Lehmann's and Ritz's bounds from two functions for a well between two plateaus

(a) A particle on the line has H = −d²/dx² + V with V = tanh⁴x + 4 tanh²x − (1/2) tanh x (ħ²/2m = 1). E₀ < E₁ < … are its levels. Enclose E₀ and E₁ with 2 × 2 matrices.
(b) As in (a), with V = 4 tanh⁴x + 4 tanh²x − (1/2) tanh x.

Bounds, including those on roots, are rounded outwards (lower ones down, upper ones up). Percentage gaps come from the rounded numbers as printed.

(a) Put t = tanh x ∈ (−1, 1), so that t′ = 1 − t² and V = t⁴ + 4t² − t/2, which tends to 11/2 on the left and 9/2 on the right.

Let E₂ mean the edge of the continuum if there is no third level. The Rosen–Morse potential V₀ = 6t² has levels eₙ = 6 − (2 − n)² while 2 − n > 0, and a continuum from 6. Since
  V − V₀ + 3/2 = t⁴ − 2t² − t/2 + 3/2 = (1 − t)[(t + 1)²(1 − t) + 1/2] ≥ 0
min–max gives E₂ ≥ 6 − 3/2 = 9/2.

Put K = H − 9/2, and take χ₁ = φ = e^(x/2) sech x and χ₂ = tφ. Then Kχ₁ = (t⁴ + 2t² + t/2 − 15/4)φ and Kχ₂ = (t⁵ − 2t³ + 3t²/2 + t/4 − 1)φ. Averaging over the normalized φ², (n + 2)⟨tⁿ⁺¹⟩ = n⟨tⁿ⁻¹⟩ + ⟨tⁿ⟩, so ⟨t⟩ = 1/2, ⟨t²⟩ = 1/2, ⟨t³⟩ = 3/8, ⟨t⁴⟩ = 3/8, ⟨t⁵⟩ = 5/16, ⟨t⁶⟩ = 5/16, ⟨t⁷⟩ = 35/128, ⟨t⁸⟩ = 35/128, ⟨t⁹⟩ = 63/256 and ⟨t¹⁰⟩ = 63/256. Then
  A₁₁ = (χ₁, Kχ₁) = ⟨t⁴ + 2t² + t/2 − 15/4⟩ = 3/8 + 1 + 1/4 − 15/4 = −17/8
  A₁₂ = (χ₁, Kχ₂) = ⟨t⁵ − 2t³ + 3t²/2 + t/4 − 1⟩ = 5/16 − 3/4 + 3/4 + 1/8 − 1 = −9/16
  A₂₂ = (χ₂, Kχ₂) = ⟨t⁶ − 2t⁴ + 3t³/2 + t²/4 − t⟩ = 5/16 − 3/4 + 9/16 + 1/8 − 1/2 = −1/4
  B₁₁ = (Kχ₁, Kχ₁) = ⟨t⁸ + 4t⁶ + t⁵ − 7t⁴/2 + 2t³ − 59t²/4 − 15t/4 + 225/16⟩ = 35/128 + 5/4 + 5/16 − 21/16 + 3/4 − 59/8 − 15/8 + 225/16 = 779/128
  B₁₂ = (Kχ₁, Kχ₂) = ⟨t⁹ + 2t⁶ − 15t⁵/2 + t⁴ + 35t³/4 − 15t²/2 − 23t/16 + 15/4⟩ = 63/256 + 5/8 − 75/32 + 3/8 + 105/32 − 15/4 − 23/32 + 15/4 = 375/256
  B₂₂ = (Kχ₂, Kχ₂) = ⟨t¹⁰ − 4t⁸ + 3t⁷ + 9t⁶/2 − 8t⁵ + 5t⁴/4 + 19t³/4 − 47t²/16 − t/2 + 1⟩ = 63/256 − 35/32 + 105/128 + 45/32 − 5/2 + 15/32 + 57/32 − 47/32 − 1/4 + 1 = 105/256
and the overlaps are S = [[1, 1/2], [1/2, 1/2]]. A is negative definite, with determinant 55/256.

Write E = 9/2 − s. Ritz's det(A + sS) = 0 is 64s² − 192s + 55 = 0, with roots of at least 2.679 and 0.32. Lehmann's det(B + sA) = 0 is 14080s² − 48832s + 22965 = 0, with roots of at most 2.908 and 0.562. The latter is Ritz's method for 1/K on the vectors Kχ, and gives lower bounds on E₀ and E₁, since K has no third negative level.

So 1.592 ≤ E₀ ≤ 1.821 and 3.938 ≤ E₁ ≤ 4.180, gaps of 9.2% and 9.7% of the numerical spacing. The uncertified numerical values are 1.6513 and 4.1363.

(b) Put t = tanh x ∈ (−1, 1), so that t′ = 1 − t² and V = 4t⁴ + 4t² − t/2, which tends to 17/2 on the left and 15/2 on the right.

The Rosen–Morse potential V₀ = 88t²/9 − 4t/9 has levels eₙ = 88/9 − (8/3 − n)² − (4/81)/(8/3 − n)² while 8/3 − n > √2/3, and a continuum from 28/3. Since
  V − V₀ + 11/5 = 4t⁴ − 52t²/9 − t/18 + 11/5 = 4(t² − 7/10)² + (1 − t)(8t/45 + 7/30) + 1/150 ≥ 0
min–max gives E₂ ≥ 83/9 − 11/5 = 316/45 > 7.

Put K = H − 7, and take χ₁ = φ = (sech x)^(3/2) and χ₂ = tφ. Then Kχ₁ = (4t⁴ + t²/4 − t/2 − 11/2)φ and Kχ₂ = (4t⁵ − 19t³/4 − t²/2 − t/2)φ. Averaging over the normalized φ², (n + 3)⟨tⁿ⁺¹⟩ = n⟨tⁿ⁻¹⟩, so ⟨t⟩ = 0, ⟨t²⟩ = 1/4, ⟨t³⟩ = 0, ⟨t⁴⟩ = 1/8, ⟨t⁵⟩ = 0, ⟨t⁶⟩ = 5/64, ⟨t⁷⟩ = 0, ⟨t⁸⟩ = 7/128, ⟨t⁹⟩ = 0 and ⟨t¹⁰⟩ = 21/512. Then
  A₁₁ = (χ₁, Kχ₁) = ⟨4t⁴ + t²/4 − t/2 − 11/2⟩ = 1/2 + 1/16 − 11/2 = −79/16
  A₁₂ = (χ₁, Kχ₂) = ⟨4t⁵ − 19t³/4 − t²/2 − t/2⟩ = −1/8
  A₂₂ = (χ₂, Kχ₂) = ⟨4t⁶ − 19t⁴/4 − t³/2 − t²/2⟩ = 5/16 − 19/32 − 1/8 = −13/32
  B₁₁ = (Kχ₁, Kχ₁) = ⟨16t⁸ + 2t⁶ − 4t⁵ − 703t⁴/16 − t³/4 − 5t²/2 + 11t/2 + 121/4⟩ = 7/8 + 5/32 − 703/128 − 5/8 + 121/4 = 3221/128
  B₁₂ = (Kχ₁, Kχ₂) = ⟨16t⁹ − 18t⁷ − 4t⁶ − 403t⁵/16 + 9t⁴/4 + 105t³/4 + 3t² + 11t/4⟩ = −5/16 + 9/32 + 3/4 = 23/32
  B₂₂ = (Kχ₂, Kχ₂) = ⟨16t¹⁰ − 38t⁸ − 4t⁷ + 297t⁶/16 + 19t⁵/4 + 5t⁴ + t³/2 + t²/4⟩ = 21/32 − 133/64 + 1485/1024 + 5/8 + 1/16 = 733/1024
and the overlaps are S = [[1, 0], [0, 1/4]]. A is negative definite, with determinant 1019/512.

Write E = 7 − s. Ritz's det(A + sS) = 0 is 128s² − 840s + 1019 = 0, with roots of at least 4.956 and 1.606. Lehmann's det(B + sA) = 0 is 260864s² − 1779640s + 2293281 = 0, with roots of at most 5.098 and 1.725.

So 1.902 ≤ E₀ ≤ 2.044 and 5.275 ≤ E₁ ≤ 5.394, gaps of 4.1% and 3.5% of the numerical spacing. The uncertified numerical values are 1.9210 and 5.3460.